Raising a lower bound a few operators at a time: two C–C π bonds of cis-hex-3-ene-1,5-diyne with its C5–C6 bond stretched to 2.25 Å

cis-hex-3-ene-1,5-diyne (C₆H₄, SMILES C#C/C=C\C#C, with its heavy atoms numbered from the left), with its C5–C6 bond stretched from 1.20 to 2.25 Å. It lies in the xy plane. We keep 4 electrons in 4 localized RHF/6-31G orbitals, and freeze the other 36. Filled in the mean field: 1 = πz(C5–C6), 2 = π(C5–C6). Empty: 3 = πz*(C5–C6), 4 = π*(C5–C6).

Let a_p and b_p remove an up and a down electron from orbital p, and E_pq = a_p†a_q + b_p†b_q. Then H = Σ h_pq E_pq + ½ Σ (pq|rs) (E_pq E_rs − δ_qr E_ps) is defined by these rounded integrals, with h_pq = h_qp and (pq|rs) = (qp|rs) = (rs|pq). Any others are set to zero. That can drop small repulsion integrals. With that and the rounding, this H is only a model of the active space. Energies are in millihartree.
h11 = −1240, h22 = −1273, h33 = −1143, h44 = −1222, h13 = 49, h24 = 58
(11|11) = 345, (11|22) = 330, (11|33) = 351, (11|44) = 344, (22|22) = 371, (22|33) = 348, (22|44) = 392, (33|33) = 416, (33|44) = 386, (44|44) = 431
(12|12) = 13, (13|13) = 132, (14|14) = 12, (23|23) = 12, (24|24) = 167, (34|34) = 16
(11|13) = −30, (11|24) = −26, (22|13) = −10, (22|24) = −10, (33|13) = 44, (33|24) = 46, (44|13) = 13, (44|24) = 22
(12|14) = −3, (12|34) = 13, (13|24) = 124, (14|23) = 12, (23|34) = 4

E₀ is the lowest energy of this finite-basis H for 4 electrons with total spin 0. ⟨H⟩ is linear in the moments γ_pq = ⟨E_pq⟩ and Γ(pq|rs) = ⟨E_pq E_rs⟩ − δ_qr γ_ps, the spin-free one- and two-electron reduced density matrices (RDMs). As H is real, we can take the state to be real, with γ_pq = γ_qp and Γ(pq|rs) = Γ(rs|pq) = Γ(qp|sr). Minimizing ⟨H⟩ over all values of the moments that meet a chosen set of necessary conditions is a semidefinite program, and gives a lower bound (the variational 2-RDM method, or bootstrap).

Our operators are the excitations E_pq, the triplet excitations M_pq = √6 b_p†a_q, the singlet pairs S_pq = b_q a_p + b_p a_q, the triplet pairs T_pq = √6 a_q a_p, the hole pairs S† and T†, and c_p = √2 a_p and c†. The square roots only clear fractions. Averaging a state over all directions of its spin leaves γ and Γ unchanged, so we always do so, for trial states too. Then γ and Γ determine the averages of our operators' products. Normal ordering gives
⟨E_pq†E_rs⟩ = δ_pr γ_qs + Γ(qp|rs)
⟨M_pq†M_rs⟩ = 3δ_pr γ_qs − Γ(qp|rs) − 2Γ(qs|rp)
⟨S_pq†S_rs⟩ = Γ(pr|qs) + Γ(ps|qr)
⟨T_pq†T_rs⟩ = Γ(pr|qs) − Γ(ps|qr)
For holes, add 2δ_pq w_rs + 2δ_rs w_pq − δ_ps w_rq − δ_rq w_ps to each Γ(pq|rs), where w = δ − γ.

The N-representability conditions that we impose are:
- Sum rules, two for the number of electrons and one for the total spin: R = Σ γ_pp − 4, R_pq = Σ_r Γ(pq|rr) − 3γ_pq and V_pq = Σ_r Γ(pr|rq) are zero.
- Box bounds: 0 ≤ γ_pp ≤ 2, 0 ≤ Γ(pp|qq) ≤ 4, and any other γ is within ±1 and Γ within ±2.
- ⟨A†A⟩ ≥ 0 for each single operator A above.
- The square O†O has ⟨O†O⟩ ≥ 0 for every real combination O of the operators in a chosen basis, so that their moment matrix ⟨A†B⟩ is positive semidefinite. It has a block for each type of operator, and the constant 1 counts as type E. Complete blocks give the P (S, T), Q (S†, T†) and G (E, M) conditions.

This H is small enough to diagonalize, so we do that first. To make a trial state, we take the main kets of the exact lowest state, and optimize and round their amplitudes. This trial state, which we don't normalize, gives an upper bound. In its kets, pq creates the singlet pair a_p†b_q† + a_q†b_p†, and pp creates a_p†b_p†.
ψ = 20|11 22⟩ − 9|11 44⟩ − 6|22 33⟩ + 4|33 44⟩ + 3|12 34⟩ + 2|13 22⟩
Its energy is U ≈ −3168.912. The orbitals hold 1.74, 1.60, 0.26 and 0.40 electrons. By the gap we mean U minus the lower bound, and by a gain or loss a rise or fall of the lower bound. We also solve with complete blocks beforehand, and use that bound and E₀ to judge our progress and decide when to stop.

We start with the operators that come nearest to annihilating ψ, those whose ⟨A†A⟩ in ψ is under 0.1 times its average over all states with this number and spin:
Block S: S13, S24
Block S†: S13†, S24†
Block T: T13, T24
Block T†: T13†, T24†
The bound is then −5748.

At each step we look for single operators or small groups that would rule out the current minimizer, and shortlist them, mainly by cheap estimates that use ψ. We try each candidate by solving again, and keep the one that raises the bound most per operator. Those that we show or work through are picked afterwards: the winner, and a sample that favours large gains and violations. Choices are made before rounding, and ties or very near ties are broken arbitrarily. Gains, losses and computed bounds follow from the rounded gaps, so a very small gain or loss shows as zero. Moments, matrix entries, weights and other diagnostics are each rounded from unrounded values, so they can disagree in the last digits, or show as zero when small. Numbers are computed in floating point unless they are called proved. Proved bounds are rounded outwards, and the windows between them come from the printed numbers. By the minimizer we mean the optimal moments, taken near their analytic centre if they aren't unique.

In tables, O combines the new operators, and perhaps some already in the basis, so that its square has a negative average at the minimizer.

Steps 1 to 3, showing only what we keep:
step | gap | add | O | ⟨O†O⟩ | in ψ | gain
1 | 2579 | E13, E24, E31, E33 | E33 + 0.9 E13 + 0.9 E24 + 0.9 E31 | −21 | 1.3 | 1398
2 | 1181 | E42 | E42 + 0.9 E13 + 0.6 E24 | −5.5 | 0.77 | 502
3 | 679 | E44 | E44 + 0.7 E24 + 0.7 E42 | −6.0 | 1.0 | 240

The dual solution is a certificate: it writes ⟨H⟩ as the bound plus nonnegative terms, such as weighted squares. A term's slack is its value in ψ, so the slacks add up to the gap and show where the bound, or ψ, falls short. In a tight certificate, an operator's square can therefore have a large weight only if the operator nearly annihilates ψ. A certificate's split into squares isn't unique, so squares that we quote in different places can come from different splits.

Step 4. The gap is 439. We try 23 candidates, and show 9.
Slack in each block or other part of the certificate, leaving out any that rounds to zero: box bounds 377, single operators 31, E 28, S† 1, T 1, T† 1.
Terms with most slack, taking at most one from each block: 40(2 − Γ(11|13)) has 74; 22(2 − Γ(11|24)) has 45.
(a) The minimizer has Γ(12|14) = 2 (0.00 in ψ; coefficient −6 in ⟨H⟩, counting every term with this moment), Γ(11|11) = 1.22, Γ(22|44) = 0.37 and Γ(24|42) = 0.37. For O = S24 − 0.8 S11,
⟨O†O⟩ = [Γ(22|44) + Γ(24|42)] + 1.28Γ(11|11) − 3.2Γ(12|14) = 0.74 + 1.56 − 6.40 = −4.10, against 2.2 in ψ.
Adding S11 would constrain Γ(11|13) and Γ(12|14), whose box-bound terms have slack 74 + 12 = 86. It gains 69.
(b) The minimizer has Γ(22|24) = −2 (−0.02 in ψ; coefficient −20 in ⟨H⟩), γ22 = 1.63, γ24 = −0.04, γ44 = 0.37, Γ(22|22) = 1.25 and Γ(24|24) = −1.15. For O = E24 + 0.8 E22 + 0.7 E42,
⟨O†O⟩ = [γ44 + Γ(24|42)] + 0.64[γ22 + Γ(22|22)] + 0.49[γ22 + Γ(24|42)] + 1.6[γ24 + Γ(22|24)] + 1.4Γ(24|24) + 1.12Γ(22|24) = 0.74 + 1.84 + 0.98 − 3.26 − 1.61 − 2.24 = −3.55, against 2.1 in ψ.
Adding E22 would constrain Γ(22|24), whose box-bound term has slack 3. It gains 3. The new minimizer satisfies this square mainly by moving Γ(22|24) from −2 to −0.42.
(c) The minimizer has Γ(11|13) = 2 (0.14 in ψ; coefficient −60 in ⟨H⟩), γ13 = 1 (0.10 in ψ; coefficient 98 in ⟨H⟩), γ11 = 1.61, γ33 = 0.39, Γ(13|13) = −1.18 and Γ(13|31) = 0.39. For O = E13 − 0.8 E11 + 0.6 E31,
⟨O†O⟩ = [γ33 + Γ(13|31)] + 0.64[γ11 + Γ(11|11)] + 0.36[γ11 + Γ(13|31)] − 1.6[γ13 + Γ(11|13)] + 1.2Γ(13|13) − 0.96Γ(11|13) = 0.78 + 1.81 + 0.72 − 4.80 − 1.42 − 1.92 = −4.83, against 1.9 in ψ.
Adding E11 would constrain Γ(11|13), Γ(11|24) and γ13, whose box-bound terms have slack 74 + 45 + 3 = 122. It gains 116.
Gains from other candidates: E12, E14 and E21 → 59; M11 and M24 → 42; M11 and M42 → 26; S11† → 50; S22† → 9; S22† and S33† → 50.
We keep E11, which counts the electrons in πz(C5–C6).

Step 5. The gap is 323. We try 22 candidates, and show 9.
Slack by part: box bounds 267, single operators 30, E 22, T 2, T† 2.
Terms with most slack: 26(2 + Γ(12|43)) has 44; 24(2 + Γ(14|23)) has 42; 16(2 + Γ(34|34)) has 32.
(a) The minimizer has Γ(12|43) = −2 (−0.31 in ψ; coefficient 26 in ⟨H⟩), γ11 = 1.77, γ33 = 0.23, Γ(12|21) = −1.43 and Γ(34|43) = 0. For O = E21 + E43,
⟨O†O⟩ = [γ11 + Γ(12|21)] + [γ33 + Γ(34|43)] + 2Γ(12|43) = 0.34 + 0.23 − 4.00 = −3.43, against 0.05 in ψ.
Adding E21 and E43 would constrain Γ(12|43), whose box-bound term has slack 44. They gain 44, though neither helps alone.
(b) The minimizer has Γ(34|34) = −2 (0.00 in ψ; coefficient 16 in ⟨H⟩), Γ(14|14) = −2 (0.00 in ψ; coefficient 12 in ⟨H⟩), Γ(23|23) = −2 (0.00 in ψ; coefficient 12 in ⟨H⟩), Γ(11|11) = 1.54, Γ(12|12) = −2, Γ(13|13) = −0.84, Γ(22|22) = 1.31, Γ(24|24) = −1.10, Γ(33|33) = 0 and Γ(44|44) = 0. For O = S33 + S44 + 0.8 S11 + 0.8 S22,
⟨O†O⟩ = 2Γ(33|33) + 2Γ(44|44) + 1.28Γ(11|11) + 1.28Γ(22|22) + 4Γ(34|34) + 3.2Γ(13|13) + 3.2Γ(23|23) + 3.2Γ(14|14) + 3.2Γ(24|24) + 2.56Γ(12|12) = 3.65 (diagonal) − 32.13 (cross terms) = −28.48, against 1.1 in ψ.
Adding S11, S22, S33 and S44 would constrain Γ(34|34), Γ(12|12), Γ(14|14), Γ(23|23) and 3 more, whose box-bound terms have slack 32 + 26 + 24 + 24 + 31 = 137. They gain 159.
(c) The minimizer has Γ(12|14) = 2 (0.00 in ψ; coefficient −6 in ⟨H⟩), γ22 = 1.66, γ44 = 0.34, Γ(22|44) = 0.34 and Γ(24|42) = 0.34. For O = S11† − 0.9 S24†,
⟨O†O⟩ = [4 − 4γ11 + 2Γ(11|11)] + 0.81[2 − γ22 − γ44 + Γ(22|44) + Γ(24|42)] − 3.6Γ(12|14) = 0.00 + 0.55 − 7.20 = −6.65, against 0.39 in ψ.
Adding S11† would constrain Γ(12|14), whose box-bound term has slack 12. It gains 24.
Gains from other candidates: M13 and M24 → 46; M14 and M21 → 12; M23, M32, M34 and M43 → 68; S22 → 2; S22, S33 and S44 → 93; S33 → 16.
We keep S11, S22, S33 and S44. To see why S33 and S11 go together, note that S33|22 33⟩ = S11|11 22⟩. These kets have amplitudes −6 and 20 in ψ, so they cancel in S33 + 0.3 S11. Its square averages to 0.012 in ψ, against 0.36 for S33 alone. The new certificate has S11 in the square of S33 − 0.98 S13 + 0.71 S11 + 0.48 S44 + …, with weight 8.8, and its cross terms with S11 supply all of the coefficient 12 of Γ(14|14) in ⟨H⟩.

Step 6. The gap is 163.9. We try 22 candidates, and show 10.
Slack by part: box bounds 114, single operators 13, E 23, S 12, T 1, T† 1.
Terms with most slack: 26(2 + Γ(12|43)) has 44; 24(2 + Γ(14|23)) has 42; 9.0(2 − Γ(12|41)) has 18.
(a) The minimizer has Γ(23|34) = −2 (−0.02 in ψ; coefficient 8 in ⟨H⟩) and Γ(12|43) = −2 (−0.31 in ψ; coefficient 26 in ⟨H⟩). For A = M24, B = M13 and C = M33,
⟨A†A⟩ = 3γ44 − 2Γ(22|44) − Γ(24|42) = 0.54
⟨A†B⟩ = −2Γ(12|43) − Γ(13|42) = 3.69, ⟨B†B⟩ = 3γ33 − 2Γ(11|33) − Γ(13|31) = 0
⟨A†C⟩ = −2Γ(23|34) − Γ(24|33) = 3.85, ⟨B†C⟩ = −3Γ(13|33) = 0.07, ⟨C†C⟩ = 3γ33 − 3Γ(33|33) = 0.24
So O = A − 0.7B − 0.7C has ⟨O†O⟩ = −10, against 0.9 in ψ.
Adding M13, M24 and M33 would constrain Γ(12|43) and Γ(23|34), whose box-bound terms have slack 44 + 10 = 54. They gain 69.4.
(b) The minimizer has Γ(14|23) = −2 (−0.25 in ψ; coefficient 24 in ⟨H⟩), Γ(11|22) = 3.14, Γ(12|21) = −1.61, Γ(13|24) = −0.73, Γ(33|44) = 0.08 and Γ(34|43) = −0.08. For O = S34 + 0.8 S12,
⟨O†O⟩ = [Γ(33|44) + Γ(34|43)] + 0.64[Γ(11|22) + Γ(12|21)] + 1.6[Γ(13|24) + Γ(14|23)] = 0.00 + 0.98 − 4.37 = −3.39, against 0.36 in ψ.
Adding S12 and S34 would constrain Γ(14|23), whose box-bound term has slack 42. They gain 54.5, though neither helps alone.
Gains from other candidates: the constant → 8.4; E21 and E43 → 48.3; E22 → 8.4; M12 and M21 → 9.0; M13 and M24 → 44.5; S12† and S14† → 24.8; S12† and S34† → 48.8; T14† and T23† → 43.3.
We keep S12 and S34. Note that S34|12 34⟩ = −2 S12|11 22⟩. These kets have amplitudes 3 and 20 in ψ, so they cancel in S34 + 0.3 S12. Its square averages to 0.018 in ψ, against 0.18 for S34 alone. The new certificate has S12 in the square of S34 + 0.44 S12, with weight 27, and its cross terms with S12 supply all of the coefficient 24 of Γ(14|23) in ⟨H⟩.

Step 7. The gap is 109.4. We try 22 candidates, and show 10.
The off-diagonal moments that lower the minimizer's energy most, relative to ψ, are Γ(13|24) = −0.48 (−0.25 in ψ; coefficient 248 in ⟨H⟩), γ13 = −0.39 (0.10 in ψ; coefficient 98 in ⟨H⟩) and Γ(12|43) = −2 (−0.31 in ψ; coefficient 26 in ⟨H⟩).
add | O | ⟨O†O⟩ | in ψ | gain
1 | E13 − 0.6 E11 + 0.5 E31 + 1.2 | −1.0 | 0.27 | 8.0
E21, E43 | E21 + E43 | −3.3 | 0.05 | 42.5
E22 | E13 + 0.8 E22 − 0.6 E11 | −1.3 | 0.76 | 8.0
M12, M21 | M12 − M21 | −9.4 | 1.3 | 9.1
M13, M24 | M13 − 0.9 M24 | −5.5 | 0.68 | 38.3
M13, M24, M33 | M24 − 0.8 M33 − 0.7 M13 | −10 | 0.9 | 62.8
S14 | S14 − 0.7 S12 | −1.8 | 1.0 | 17.6
S23 | S23 + 0.9 S34 | −3.2 | 0.24 | 25.3
S12†, S14† | S14† − 0.9 S12† | −3.3 | 0.24 | 24.8
T12†, T14† | T12† + T14† | −3.5 | 0.68 | 24.2
We keep S23, which takes a singlet pair from π(C5–C6) and πz*(C5–C6).

Step 8. The gap is 84.1. We try 22 candidates.
Terms with most slack: 26(2 + Γ(12|43)) has 44; the square of E13 + 0.79 E24 + 0.5 E31 + 0.5 E33 + … with weight 103 has 15; the square of S22 + 0.83 S11 + 0.74 S44 − 0.39 S13 + … with weight 3.5 has 10.
As a check, we then solve for each operator not yet in block E, with these gains: the constant → 10.1; E12 → 0.0; E14 → 0.0; E21 → 0.0; E22 → 10.1; E23 → 0.0; E32 → 0.0; E34 → 0.0; E41 → 0.0; E43 → 0.0.
And for each not yet in block S: S14 → 52.9.
And for each not yet in block S†: S11† → 10.2; S12† → 0.0; S14† → 0.0; S22† → 3.3; S23† → 0.0; S33† → 0.4; S34† → 0.0; S44† → 0.0.
The best of these is also the best of our candidates. We keep S14, which takes a singlet pair from πz(C5–C6) and π*(C5–C6). The new certificate has S14 in the square of S23 + 0.82 S14 + 0.32 S34 + 0.17 S12, with weight 16, and its cross terms with S14 supply all of the coefficient 26 of Γ(12|43) in ⟨H⟩.

If a square averages to −v at the minimizer, forcing it up to zero should raise the bound by about kv²/2, where k is its stiffness. A new operator often gains more than that, since it allows other squares too. One extra solve gives the stiffness of every square: 1/k = gᵀ(∇²Φ)⁻¹g, where g is the gradient of that average with respect to the independent moments, and Φ = −μ Σ log det is the interior-point solver's barrier, summed over the blocks and scalar inequalities, at the central path's point with μ = gap/200. These estimates can be a poor guide, so we leave them out at steps where box bounds account for much of the gap.

Step 9. The gap is 31.2. We try 22 candidates, and show 9.
(a) The minimizer has γ22 = 1.65 (1.60 in ψ) and Γ(14|23) = 0.10 (−0.25 in ψ; coefficient 24 in ⟨H⟩). For A = T12† and B = T34†,
⟨A†A⟩ = 6 − 3γ11 − 3γ22 + Γ(11|22) − Γ(12|21) = 0
⟨A†B⟩ = Γ(13|24) − Γ(14|23) = −0.65, ⟨B†B⟩ = 6 − 3γ33 − 3γ44 + Γ(33|44) − Γ(34|43) = 4.16
So O = A + 0.2B has ⟨O†O⟩ = −0.094, against 0.33 in ψ.
Adding T12† and T34† would give the enlarged matrix the lowest eigenvalue −0.10, whose eigenvector's square has stiffness 37, which suggests a gain of 0.2. They gain 0.2, though neither helps alone.
(b) The minimizer has Γ(12|12) = −1.66 (0.00 in ψ; coefficient 13 in ⟨H⟩), γ11 = 1.74, γ22 = 1.65 and Γ(12|21) = −1.38. For O = E12 + E21,
⟨O†O⟩ = [γ22 + Γ(12|21)] + [γ11 + Γ(12|21)] + 2Γ(12|12) = 0.27 + 0.36 − 3.32 = −2.69, against 0.67 in ψ.
Adding E12 and E21 would give eigenvalue −1.3 and stiffness 10, so we expect 8.5. They gain 4.2, though neither helps alone.
(c) The minimizer has Γ(22|33) = 0.53 (0.34 in ψ) and Γ(11|44) = 0.69 (0.62 in ψ). For A = E33, B = E44, C = E11 and D = E22,
⟨A†A⟩ = γ33 + Γ(33|33) = 0.42
⟨A†B⟩ = Γ(33|44) = 0.07, ⟨B†B⟩ = γ44 + Γ(44|44) = 0.60
⟨A†C⟩ = Γ(11|33) = 0.04, ⟨B†C⟩ = Γ(11|44) = 0.69, ⟨C†C⟩ = γ11 + Γ(11|11) = 3.43
⟨A†D⟩ = Γ(22|33) = 0.53, ⟨B†D⟩ = Γ(22|44) = 0.02, ⟨C†D⟩ = Γ(11|22) = 2.78, ⟨D†D⟩ = γ22 + Γ(22|22) = 3.28
So O = A − B + 0.9C − 0.9D has ⟨O†O⟩ = −0.28, against 0.008 in ψ.
Adding E22 would give eigenvalue −0.13 and stiffness 45, so we expect 0.4. It gains 0.6.
Gains from other candidates: M12 and M21 → 7.2; S11† → 0.6; S11† and S22† → 8.3; T12, T23 and T34 → 0.2; T12†, T14† and T34† → 0.2; T12†, T23† and T34† → 0.2.
We keep S11† and S22†. The new certificate has S22† in the square of S24† − 0.92 S11† − 0.59 S22† + 0.5 S13†, with weight 2.7, and its cross terms with S22† supply 5.9 of the coefficient 13 of Γ(12|12) in ⟨H⟩.

Step 10. The gap is 22.85. We try 22 candidates, and show 7.
add | lowest eigenvector of the enlarged matrix | eigenvalue −v | eigenvector's square in ψ | k | kv²/2 | gain
1 | 0.4 E33 + 0.4 E11 + 0.2 E24 − 0.7 + … | −0.056 | 0.013 | 660 | 1.0 | 0.77
E12, E34 | 0.7 E12 + 0.7 E34 | −0.20 | 0.022 | 30 | 0.60 | 1.04
E22 | 0.5 E11 − 0.5 E22 − 0.5 E44 + 0.5 E33 + … | −0.27 | 0.003 | 26 | 0.95 | 0.77
M13, M24, M42 | 0.8 M24 − 0.6 M13 − 0.2 M42 | −0.22 | 0.16 | 12 | 0.29 | 0.24
M23, M41 | M23 − 0.3 M41 | −0.29 | 0.15 | 21 | 0.88 | 0.58
S44† | 0.8 S22† + 0.5 S11† + 0.3 S44† − 0.1 S24† + … | −0.29 | 0.11 | 51 | 2.1 | 1.50
T12†, T34† | T12† + 0.1 T34† | −0.071 | 0.24 | 36 | 0.09 | 0.10
We keep S44†, which puts a singlet pair into π*(C5–C6). Note that S22†|11 44⟩ = S44†|11 22⟩. These kets have amplitudes −9 and 20 in ψ, so they cancel in S22† + 0.45 S44†. Its square averages to 0.023 in ψ, against 0.67 for S22† alone. The new certificate has S44† in the square of S22† − 0.72 S24† + 0.5 S11† + 0.47 S44† + …, with weight 4.1, and its cross terms with S44† supply 3.9 of the coefficient 12 of Γ(14|14) in ⟨H⟩.

Step 11. The gap is 21.35. We try 22 candidates, and show 8.
Terms with most slack: the square of E24 + 0.89 E13 + 0.62 E42 + 0.48 E31 + … with weight 106 has 8; the square of S23 + 0.81 S14 + 0.5 S34 + 0.21 S12 with weight 16 has 2.2.
(a) The minimizer has Γ(12|43) = −0.68 (−0.31 in ψ; coefficient 26 in ⟨H⟩), γ11 = 1.70, γ33 = 0.30, Γ(12|21) = −1.27 and Γ(34|43) = 0.10. For O = E21 + E43,
⟨O†O⟩ = [γ11 + Γ(12|21)] + [γ33 + Γ(34|43)] + 2Γ(12|43) = 0.43 + 0.40 − 1.36 = −0.53, against 0.045 in ψ.
Adding E21 and E43 would give eigenvalue −0.26 and stiffness 43, so we expect 1.5. They gain 2.02, though neither helps alone.
(b) The minimizer has Γ(22|33) = 0.59 (0.34 in ψ), Γ(13|24) = −0.54 (−0.25 in ψ; coefficient 248 in ⟨H⟩), γ33 = 0.297, Γ(11|44) = 0.77, Γ(14|23) = 0.03, Γ(14|41) = −0.39 and Γ(23|32) = −0.30. For O = M23 − 0.3 M41,
⟨O†O⟩ = [3γ33 − 2Γ(22|33) − Γ(23|32)] + 0.09[3γ11 − 2Γ(11|44) − Γ(14|41)] + 0.6[2Γ(13|24) + Γ(14|23)] = 0.01 + 0.36 − 0.63 = −0.26, against 0.20 in ψ.
Adding M23 and M41 would give eigenvalue −0.26 and stiffness 24, so we expect 0.81. They gain 0.63.
(c) The minimizer has Γ(22|33) = 0.59 (0.34 in ψ) and Γ(11|44) = 0.77 (0.62 in ψ). For A = E33, B = E44, C = E11 and D = E22,
⟨A†A⟩ = γ33 + Γ(33|33) = 0.48
⟨A†B⟩ = Γ(33|44) = 0.10, ⟨B†B⟩ = γ44 + Γ(44|44) = 0.67
⟨A†C⟩ = Γ(11|33) = 0.02, ⟨B†C⟩ = Γ(11|44) = 0.77, ⟨C†C⟩ = γ11 + Γ(11|11) = 3.34
⟨A†D⟩ = Γ(22|33) = 0.59, ⟨B†D⟩ = Γ(22|44) = 0.01, ⟨C†D⟩ = Γ(11|22) = 2.69, ⟨D†D⟩ = γ22 + Γ(22|22) = 3.17
So O = A − B + 0.9C − 0.9D has ⟨O†O⟩ = −0.53, against 0.008 in ψ.
Adding E22 would give eigenvalue −0.15 and stiffness 60, so we expect 0.68. It gains 0.71.
Gains from other candidates: the constant → 0.71; E12 and E34 → 1.99; S33† → 0.48; T12 and T34 → 0.24; T23 and T34 → 0.04.
We keep E21 and E43. Note that E43|12 34⟩ = 2 E21|11 44⟩. These kets have amplitudes 3 and −9 in ψ, so they cancel in E43 + 0.67 E21. Its square averages to 0.027 in ψ, against 0.26 for E43 alone. The new certificate has E21 in the square of E43 + 0.87 E21, with weight 7.5, and its cross terms with E21 supply 13 of the coefficient 26 of Γ(12|43) in ⟨H⟩.

Step 12. The gap is 19.33. We try 20 candidates, and show 8.
Slack by part: single operators 3.2, E 10.4, S 3.4, S† 1.2, T 0.6, T† 0.5.
add | eigenvector | −v | in ψ | k | kv²/2 | gain
1 | 0.4 E33 + 0.4 E11 − 0.2 E13 − 0.8 + … | −0.024 | 0.0082 | 1200 | 0.35 | 0.80
E22 | 0.5 E11 − 0.5 E22 − 0.5 E44 + 0.5 E33 + … | −0.12 | 0.002 | 67 | 0.48 | 0.80
E23 | 0.9 E23 + 0.4 E21 + 0.3 E43 | −0.018 | 0.067 | 210 | 0.03 | 0.13
M11, M22 | 0.7 M22 + 0.7 M11 | −0.17 | 0.020 | 180 | 2.6 | 2.18
M21, M43 | 0.8 M43 + 0.6 M21 | −0.0090 | 0.56 | 23 | <0.01 | 0.00
S33† | 0.7 S11† + 0.6 S22† + 0.3 S44† + 0.2 S33† + … | −0.095 | 0.016 | 74 | 0.33 | 0.43
T12, T14, T23 | 0.8 T23 + 0.6 T14 + 0.05 T12 | −0.014 | 0.21 | 150 | 0.01 | 0.02
T14†, T23†, T34† | 0.8 T14† + 0.6 T23† + 0.05 T34† | −0.014 | 0.21 | 150 | 0.01 | 0.02
We keep M11 and M22. The sum M11 + M22 is √6 times the spin-lowering operator of πz(C5–C6) and π(C5–C6) together, whose spins largely cancel: its square averages to 0.042 in ψ, against 0.23 for M11 alone. The new certificate has M11 in the square of M22 + 0.75 M11, with weight 13.

Step 13. The gap is 17.15. We try 22 candidates, and show 7.
(a) The minimizer has Γ(11|11) = 1.48 (1.67 in ψ), γ11 = 1.725, γ33 = 0.28, Γ(13|13) = −0.47 and Γ(33|33) = 0.16. For O = S11† + 0.3 S33†,
⟨O†O⟩ = [4 − 4γ11 + 2Γ(11|11)] + 0.09[4 − 4γ33 + 2Γ(33|33)] + 1.2Γ(13|13) = 0.06 + 0.29 − 0.56 = −0.21, against 0.012 in ψ.
Adding S33† would give eigenvalue −0.20 and stiffness 38, so we expect 0.76. It gains 0.62.
(b) The minimizer has Γ(13|24) = −0.62 (−0.25 in ψ; coefficient 248 in ⟨H⟩), γ44 = 0.348 (0.40 in ψ), γ22 = 1.65, Γ(11|44) = 0.545, Γ(14|23) = −0.11, Γ(14|41) = −0.29, Γ(22|33) = 0.34 and Γ(23|32) = −0.28. For O = M14 − 0.3 M32,
⟨O†O⟩ = [3γ44 − 2Γ(11|44) − Γ(14|41)] + 0.09[3γ22 − 2Γ(22|33) − Γ(23|32)] + 0.6[2Γ(13|24) + Γ(14|23)] = 0.244 + 0.410 − 0.810 = −0.156, against 0.20 in ψ.
Adding M14 and M32 would give eigenvalue −0.14 and stiffness 21, so we expect 0.21. They gain 0.10, though neither helps alone.
(c) The minimizer has γ33 = 0.275 and Γ(11|33) = 0.07. For O = E11 + E33 − 1.9,
⟨O†O⟩ = [γ11 + Γ(11|11)] + [γ33 + Γ(33|33)] + 3.61 + 2Γ(11|33) − 3.8γ11 − 3.8γ33 = 3.21 + 0.44 + 3.61 + 0.14 − 6.56 − 1.05 = −0.21, against 0.010 in ψ.
Adding the constant would give eigenvalue −0.045 and stiffness 640, so we expect 0.65. It gains 0.79.
Gains from other candidates: E22 → 0.79; M12, M14 and M32 → 0.14; M12 and M34 → 0.01; M13 → 0.03.
We keep the constant.

With 23 operators added, the bound is −3185.27 and the gap is 16.36. We stop here to keep the program small.

To judge what completing one block would gain, we can add up kv²/2 over the negative eigenvectors that it would have at the last minimizer:
block | lowest eigenvalue | Σ kv²/2 | gain
E | −0.10 | 1.6 | 1.95
M | −0.21 | 0.64 | 1.23
S† | −0.079 | 0.24 | 0.27
T | −0.061 | 0.10 | 0.13
T† | −0.061 | 0.10 | 0.13
Completing every block, which gives all of P, Q and G, would leave a gap of 12.98. Adding the T1 and T2 conditions as well, ⟨O†O + OO†⟩ ≥ 0 for every cubic O, would leave 5.98.

For a proof in whole numbers, we take the conditions that we chose, and leave out operators or split blocks wherever that loses little. We then search for whole numbers near their sum-of-squares certificate for 10⟨H⟩, by lattice reduction and simulated annealing, having found nothing good enough for 2⟨H⟩ or 4⟨H⟩. Each Gram matrix Z below is given by its lower triangle. It is positive semidefinite, since in Gaussian elimination every pivot is positive, and so Σ Z_AB ⟨A†B⟩ ≥ 0.

E13: 1065
E24: 926 1018
E42: 631 621 399
1: −16 43 8 288
E31: 498 489 314 7 248
E33: 328 302 200 −137 158 174
E11: −82 −93 −55 −138 −44 40 74
E44: 161 115 87 9 69 37 −19 30
Pivots: 1065, 213, 0.54, 266, 0.38, 1.3, 0.06, 0.33

E43: 145
E21: 130 117
Pivots: 145, 0.45

M22: 127
M11: 102 82
Pivots: 127, 0.08

S33: 276
S44: 40 170
S24: 20 105 155
S13: 56 12 77 69
S22: 30 73 54 15 33
S11: 81 19 2 10 11 25
Pivots: 276, 164, 90, 2.3, 0.10, 0.12

S34: 347
S23: 80 45
S12: 120 29 42
S14: 29 0 10 12
Pivots: 347, 27, 0.43, 7.7

S22†: 75
S13†: −15 60
S24†: −23 48 45
S44†: 34 −12 −15 16
S11†: 22 −18 −17 11 13
Pivots: 75, 57, 4.9, 0.04, 2.2

T13†: 98
T24†: 5 18
Pivots: 98, 18

Single squares, with |O|² = O†O: 136|E23|²
Sum rules: −7564 R + 1613 R11 − 258 R13 + 1849 R22 − 244 R24 + 1586 R33 + 1853 R44 + 208 V11 − 58 V13 + 171 V22 − 80 V24 − 232 V33 − 100 V44
Subtract the averages of all these from 10⟨H⟩. For example, these coefficients of 10⟨H⟩ split as follows:
γ13: 980 = 134 (E) + 72 (S†) + 774 (sum rules)
Γ(11|13): −600 = −252 (E) + 40 (S) − 72 (S†) − 316 (sum rules)
Γ(12|21): 130 = 117 (E) − 408 (M) + 42 (S) + 379 (sum rules)
Γ(13|13): 1320 = 996 (E) + 324 (S)
Γ(13|24): 2480 = 2240 (E) + 240 (S)
Γ(13|42): 2480 = 2480 (E)
Γ(24|24): 1670 = 1242 (E) + 292 (S) + 136 (S†)
The remainder is −31866 + 4Γ(11|33) − 2Γ(12|12), which by the box bounds is at least −31870.
So E₀ ≥ −31870/10. The computed bound was −3185.27, so this shorter proof gives up 1.73.

With the trial state, we have proved −3187.00 ≤ E₀ ≤ −3168.91, a window of 18.09. Our earlier diagonalization gave E₀ ≈ −3170.03, so the lower bound is off by 16.97 and the upper by 1.12.